The π population of C7 in anthranilic acid from energy bounds alone

Anthranilic acid, C₇H₇NO₂, has the SMILES Nc1ccccc1C(=O)O, whose order numbers its heavy atoms. It is held planar, with these (y, z) in Å: N1 (−2.17, −0.46), C2 (−0.97, 0.18), C3 (−0.93, 1.60), C4 (0.28, 2.28), C5 (1.50, 1.59), C6 (1.48, 0.20), C7 (0.27, −0.52), C8 (0.28, −1.99), O9 (−0.70, −2.72), O10 (1.53, −2.53), H on N1 (−2.18, −1.47), H on N1 (−3.03, 0.06), H on O10 (1.39, −3.49). The other hydrogens lie on the outer bisectors, with C–H = 1.09 Å. Ĥ is the Coulomb Hamiltonian of 10 of its 12 valence π electrons (62 electrons in all are frozen) in 8 orbitals: π₂² π₃² π₄² π₅² π₆² of Hartree–Fock (RHF) in 6-31G, and the lowest 3 of the 4 virtual π combinations closest to the STO-3G space. Its rounded integrals define a finite-basis problem, not the continuum one. Energies are in mEh, with totals counted from E(RHF) = −473.165 Eh. The Fock levels are π₂ −543, π₃ −484 (49% on O9), π₄ −450 (40% on N1), π₅ −355 (30% on C7), π₆ −294 (28% on C5), π₇ 155 (25% on C8), π₈ 240 (30% on C2) and π₉ 295 (32% on C8). Percentages are uncertified weights of orbitals on atoms and, below, of vectors in excitations i → a of the RHF determinant (only the largest are listed).

ψ is the lowest of 1176 ¹A′ states (in Cs), and A is the π population of C7, the number of electrons in its atomic orbital. Operators are projected on these states. Atomic orbitals are the valence STO-3G functions, projected on all valence π orbitals, inactive ones included, and Löwdin-orthogonalized. Enclose ⟨A⟩ in ψ from the concavity of the lowest energy of Ĥ + λA, using a sharp floor under the second level and these trial states, found anew at each λ in fixed orbitals: Ritz vectors in the Hartree–Fock determinant's Krylov spaces. Bounds are rounded outwards. Widths are taken from the printed bounds; other table entries, intermediate steps and diagnostics use unrounded values.

As exceptions, the worked example's bounds on ⟨A⟩, its δ, each λ* and ratios quoted in the text come from the printed numbers. The Ritz bound U is rounded up, and Temple's L down.

Shell by shell, RHF gives 0.1015 (frozen electrons) + 2×0.1084 (π₂) + 2×3×10⁻⁵ (π₃) + 2×0.0335 (π₄) + 2×0.2952 (π₅) + 2×0.1127 (π₆) ≈ 1.201. A's spectrum lies between A₋ = 0.1 and A₊ = 1.64. With ψ as a trial state, the lowest ¹A′ level of Ĥ + λ(A − 1.2) obeys E₀(λ) ≤ E₀(0) + λ(⟨A⟩ − 1.2). So ⟨A⟩ is enclosed by a Ritz bound U ≥ E₀(0) and Temple's L = E − σ²/(β − E) ≤ E₀(±λ), where E and σ are a trial state's mean energy and spread. β is the second level (at λ = 0, 77% π₆ → π₇) rounded down, and is proved by an untimed Cholesky factorization after lifting the lowest state. λ is in mEh.

Krylov 4 (4 functions) has U = −49.64. At λ = 50, L = −51.777 − 24.428²/(182 + 51.777) ≈ −54.33, so ⟨A⟩ ≥ 1.2 + (−54.33 + 49.64)/50 ≈ 1.10. At λ = −50, L = −49.944 − 18.103²/(190 + 49.944) ≈ −51.31, so ⟨A⟩ ≤ 1.2 + (−49.64 + 51.31)/50 ≈ 1.24.
λ | E | σ | β | L | ⟨A⟩
−200 | −63.71 | 24.5 | 178 | −66.20 | ≤ 1.29
−100 | −52.50 | 18.8 | 189 | −53.98 | ≤ 1.25
−50 | −49.94 | 18.1 | 190 | −51.31 | ≤ 1.24
−20 | −49.48 | 18.9 | 189 | −50.99 | ≤ 1.27
−10 | −49.51 | 19.5 | 188 | −51.11 | ≤ 1.35
0 | −49.64 | 20.1 | 188 | −51.34 | –
10 | −49.87 | 20.8 | 187 | −51.70 | ≥ 0.99
20 | −50.19 | 21.6 | 186 | −52.17 | ≥ 1.07
50 | −51.78 | 24.4 | 182 | −54.33 | ≥ 1.10
100 | −56.54 | 29.9 | 171 | −60.48 | ≥ 1.09
200 | −74.39 | 40.6 | 136 | −82.22 | ≥ 1.03

Summed over excited states, the uncertified curvature −E₀″(0) is χ = 2×0.101²/238 (77% π₆ → π₇) + 2×0.139²/305 (56% π₅ → π₇) + 2×0.219²/376 (26% π₄ → π₇) + 2×0.182²/430 (27% π₄ → π₈) + … ≈ 0.00103. If the uncertainty δ = U − L(0) = 1.70 and χ stayed constant, ±λ would give a width of 2δ/λ + χλ, which is least, 0.12, at λ* = √(3.40/0.00103) ≈ 57. Of the actual 0.14, rounding aside, about 47% comes from the errors of L, 40% from curvature and the rest from the error of U. Upper bounds E cannot replace L: doing so at λ = ±2 would claim [1.1813, 1.1833], and miss the true 1.1789.

For each trial space, trying round λ in a range set by λ*, the excitation gap and A's spread, and with the width in units of 0.0224, the distance from RHF's 1.2013 to the uncertified true 1.1789:
trial | dimension | ms each | δ | λ* | best λ tried | lower | upper | width
RHF | 1 | <0.1 | 230 | 670 | ±200 | A₋ | A₊ | 69
Krylov 2 | 2 | 1 | 24 | 220 | 100, −200 | 0.82 | 1.45 | 28
Krylov 4 | 4 | 3 | 1.7 | 57 | ±50 | 1.10 | 1.24 | 6.2
Krylov 6 | 6 | 4 | 0.19 | 19 | ±20 | 1.156 | 1.198 | 1.9
Krylov 8 | 8 | 5 | 0.030 | 7.6 | ±10 | 1.170 | 1.187 | 0.76
Krylov 12 | 12 | 7 | 0.00037 | 0.85 | ±1 | 1.1780 | 1.1798 | 0.080

From Krylov 4 to Krylov 12, δ shrinks 4600-fold and the width 78-fold. The RHF value, 1.20128, is first excluded by Krylov 6, and Krylov 12 proves that correlation in this space lowers ⟨A⟩ by 0.0214 to 0.0233. Of the uncertified shift, −0.0224, changes of occupation (chiefly π₅ −0.047, π₆ −0.041, π₇ +0.049, π₈ +0.049 and π₉ +0.029) supply −0.0117. The other −0.0107 is off-diagonal, A_pq times the density matrix, with its largest terms from π₅–π₇ (2×0.144×(−0.0349) ≈ −0.010), π₅–π₉ (2×0.207×(−0.0103) ≈ −0.0043) and π₇–π₉ (2×0.101×0.0104 ≈ 0.0021).